Umbrella motion of 3-fluoroaniline

Let x measure the pyramidal distortion at N in 3-fluoroaniline (SMILES Nc1cccc(F)c1), as mass-weighted distance from planarity along a relaxed path, in units of 0.61 √u Å. In cm⁻¹, on the whole line,

H = −45.3 d²/dx² + V, V = −1231.8x² + 823.7x⁴.

V was fitted to MP2/def2-TZVP energies for |x| ≤ 1.0 (rms error 3 cm⁻¹); the rounded numbers define H. Bound the lowest even and odd levels, E₀ and E₁, and their difference δ. All claims are about this model, not about experiment.

Bounds, including derived ones and any figure marked "at most", are rounded outwards (lower ones down, upper ones up). Widths, ratios and the percentage come from the printed numbers.

V has minima of −460.5 at x = ±0.865, with harmonic quantum 668.1. A tangent to V as a function of x² is an oscillator that lies under it:

V ≈ −475.8 + 20.224x² + 823.7(x² − 0.76)².

Dropping the last term gives E₀ ≥ −446, from −475.8 + √(45.3·20.224). That falls short of the best upper bound below by 95% of the zero-point energy, 267.7. The tangent at x² = 0.84 gives E₁ ≥ −333, from −581.2 + 3√(45.3·152.016).

Bazley and Fox keep part of what was dropped: R² ≥ RPR for any projector P. For that take

V = −6457.808 + 3380.92x² + 823.7(x² − 2.8)².

Its oscillator has states |n⟩ at −6457.808 + 391.351(2n + 1), and R = x² − 2.8 has ⟨n|R|n⟩ = 0.05788(2n + 1) − 2.8 and ⟨n + 2|R|n⟩ = 0.05788√((n + 1)(n + 2)). The rest of V is 823.7R². With P on the first N states of a given parity, only finitely many levels move. For N = 1, R|0⟩ = −2.742|0⟩ + 0.08185|2⟩, so the even block is

[127.1, −184.9; −184.9, −4495.5],

with lowest eigenvalue at least −4503; the first unmoved even level is −2936. The smaller of the two bounds E₀, and is still below the tangent bound. Upper ends in the table are Ritz values in the same N + 1 states.

N | E₀ | E₁ | δ | width/final δ | time
1 | [−4503, −32] | [−3725, 73] | [−3693, 4576] | 140 | 9 ms
2 | [−2950, −127] | [−2181, −74] | [−2054, 2876] | 84 | 6 ms
4 | [−209, −191] | [−134.95, −133.94] | [56, 76] | 0.34 | 8 ms
6 | [−192.91, −192.76] | [−134.326, −134.266] | [58.43, 58.65] | 0.0038 | 9 ms
8 | [−192.77071, −192.77019] | [−134.27143, −134.27095] | [58.4987, 58.4998] | 1.9×10⁻⁵ | 10 ms
10 | [−192.7702249, −192.7702223] | [−134.2709947, −134.2709908] | [58.499227, 58.499235] | 1.4×10⁻⁷ | 10 ms

The two brackets separate at N = 4. At N = 4 the lower bound on E₀ is off by at most 17 and the upper one by at most 1.8. The last row also gives E₂ in [242.18019, 242.18021] and E₃ in [565.29844, 565.29850]. Since E₀ < V(0) = 0, the ground state of 3-fluoroaniline dips at planarity; the higher eigenvalues of the last row's matrices show that exactly 2 levels lie below the barrier. E₃ − E₂ is 5.5 times δ. The semiclassical estimate 668.1·exp(−0.865)/√(eπ) = 96.3, with the barrier integral at the harmonic level, is 1.65 times δ.

With the same V and other masses, and R chosen afresh for each:

change | kinetic coefficient | N | E₀ | δ | lower end/58.499227
D for H on N | 25.9 | 10 | [−238.139, −238.138] | [17.830, 17.831] | 0.305
T for H on N | 19 | 10 | [−263.238, −263.236] | [7.7450, 7.7452] | 0.132

Gaps and ratios use the printed bounds unless stated. Intermediate decimals and uncertified values are each rounded from full precision. The final bounds are the row N = 10, and the worked block is the row N = 1.